Freezing one spin at a time: a lower bound for a C₁₂H₁₂ dianion with one square in the Hubbard model

The neutral parent is C₁₂H₁₂, with the SMILES [CH2]C(=C)C([CH2])=CC=CC1=CC=C1. Its 12 carbons, numbered in that order, have one π orbital each, and the 12 bonds are 1–2–3, 4–5, 6–7–…–12, 2–4, 4–6 and 9–12. The Hamiltonian is H = −t Σ hᵢⱼ + U Σ nᵢ↑nᵢ↓, where hᵢⱼ = Σσ (c†ᵢσ cⱼσ + h.c.) hops along a bond. Here t = 1 and U = 4, so energies are in units of t.

We bound E₀, the lowest energy of this finite lattice model with 14 π electrons, from below using only 12×12 matrices.

Bounds are rounded outwards (lower ones down, upper ones up), unless marked “about”. Gaps and percentages come from the printed numbers.

The Hückel levels are ±2.2091, ±2.0455, ±1.4142, ±0.9033, ±0.3465 and 0 (twice), so 14 free electrons close a shell below a gap of 0.3465. Minimizing the one-body part and the interaction separately gives about −5.84. From above, the best determinant found, with Sᶻ = 1, gives 0.974 and a Lanczos vector of spin 0 over 627,264 determinants gives E₀ ≤ −0.380, a correlation energy of 1.354.

Every multiplet has a state with seven electrons of each spin. Write H = H↑ + H↓, where H↑ has the up spins' one-body terms and half of the interaction. The down electrons don't move in H↑ (a Falicov–Kimball model), so its minimum is found by freezing them on seven atoms, raising those by 2, and filling the lowest seven levels. H↓ has the same minimum. There are 792 patterns, in 428 symmetry classes, and all were bounded in interval arithmetic in 0.03 s. These are the lowest eight and the highest two. A bond is cut if just one of its ends holds a frozen electron.

frozen on | equivalent patterns | bonds cut | moving electrons there | energy ≥
{2, 4, 6, 7, 8, 9, 11} | 1 | 7 | 2.55 | −0.9925
{2, 4, 5, 7, 8, 9, 11} | 1 | 8 | 2.59 | −0.9525
{2, 4, 5, 6, 7, 9, 11} | 1 | 8 | 2.61 | −0.9312
{1, 2, 4, 7, 8, 9, 11} | 2 | 8 | 2.56 | −0.9185
{2, 4, 5, 6, 8, 9, 11} | 1 | 8 | 2.62 | −0.9058
{1, 2, 4, 6, 7, 9, 11} | 2 | 8 | 2.56 | −0.9026
{2, 4, 5, 6, 7, 8, 11} | 1 | 5 | 2.62 | −0.8724
{2, 5, 6, 7, 8, 9, 11} | 1 | 9 | 2.67 | −0.8507
{1, 3, 5, 6, 10, 11, 12} | 1 | 7 | not unique | 0.2977
{1, 3, 5, 9, 10, 11, 12} | 1 | 4 | not unique | 0.3132

With {2, 4, 6, 7, 8, 9, 11} frozen, the filled levels are −1.287, −0.909, −0.426, 0 (twice), 0.420 and 1.209, and the next is 1.911. Before rounding, the filled levels add up to the table's first energy, so E₀ ≥ 2×(−0.9925) = −1.9850. That closes 71% of the distance from −5.84 to the upper bound and leaves 119% of the correlation energy.

Nothing yet makes the frozen and the moving electrons share one density, as the two spins do at Sᶻ = 0 in any multiplet. Adding Σ wᵢ(nᵢ↑ − nᵢ↓) to H↑ and subtracting it from H↓ leaves H unchanged, and keeps the halves mirror images. A moving electron now pays wᵢ and a frozen one −wᵢ. The table gives mean densities per spin and atom for the pattern above, each rounded on its own, and tuned values of w, with w₁ = 0.

equivalent atoms | frozen | moving | trial state | w
1, 3 | 0 | 0.90 | 0.66 | 0
2 | 1 | 0.26 | 0.63 | −0.23
4 | 1 | 0.39 | 0.56 | −0.21
5 | 0 | 0.92 | 0.57 | −0.03
6 | 1 | 0.48 | 0.60 | −0.13
7 | 1 | 0.38 | 0.58 | −0.15
8 | 1 | 0.51 | 0.60 | −0.13
9 | 1 | 0.33 | 0.58 | −0.14
10, 12 | 0 | 0.87 | 0.52 | −0.04
11 | 1 | 0.21 | 0.53 | −0.09

lowest patterns now | bonds cut | filled levels' sum ≥ | Σw over the pattern | energy ≥
{1, 2, 4, 5, 7, 10, 12} | 8 | −1.2798 | −0.7 | −0.5798
{1, 2, 3, 4, 8, 10, 11} | 6 | −1.2704 | −0.7 | −0.5704
{1, 2, 3, 4, 8, 9, 10} | 5 | −1.3184 | −0.75 | −0.5684
{1, 2, 3, 6, 8, 9, 10} | 6 | −1.2360 | −0.67 | −0.5660
{1, 3, 4, 5, 8, 10, 11} | 8 | −1.0653 | −0.5 | −0.5653
{1, 4, 5, 7, 8, 9, 11} | 8 | −1.3146 | −0.75 | −0.5646

So E₀ ≥ 2×(−0.5798) = −1.1596, and the gap shrinks by 51%, to 58% of the correlation energy. For other U and electron numbers N the same steps give:

U | N | a lowest pattern at w = 0 | bonds cut | E₀ ≥ | with tuned w | E₀ ≤ (determinant)
−4 | 14 | {1, 3, 5, 6, 8, 10, 12} | 11 | −35.488 | −35.171 | −33.161
0.5 | 14 | {2, 4, 6, 7, 8, 9, 11} | 7 | −12.126 | −11.806 | −11.716
2 | 14 | {2, 4, 6, 7, 8, 9, 11} | 7 | −7.429 | −6.725 | −5.667
8 | 14 | {2, 4, 6, 7, 8, 9, 11} | 7 | 7.471 | 8.271 | 10.981
16 | 14 | {2, 4, 6, 9, 10, 11, 12} | 5 | 24.360 | 24.897 | 27.614
4 | 12 | {1, 3, 4, 7, 9, 11} | 12 | −7.680 | −7.680 | −5.440
4 | 16 | {2, 4, 6, 7, 8, 9, 10, 11} | 5 | 4.898 | 5.962 | 7.777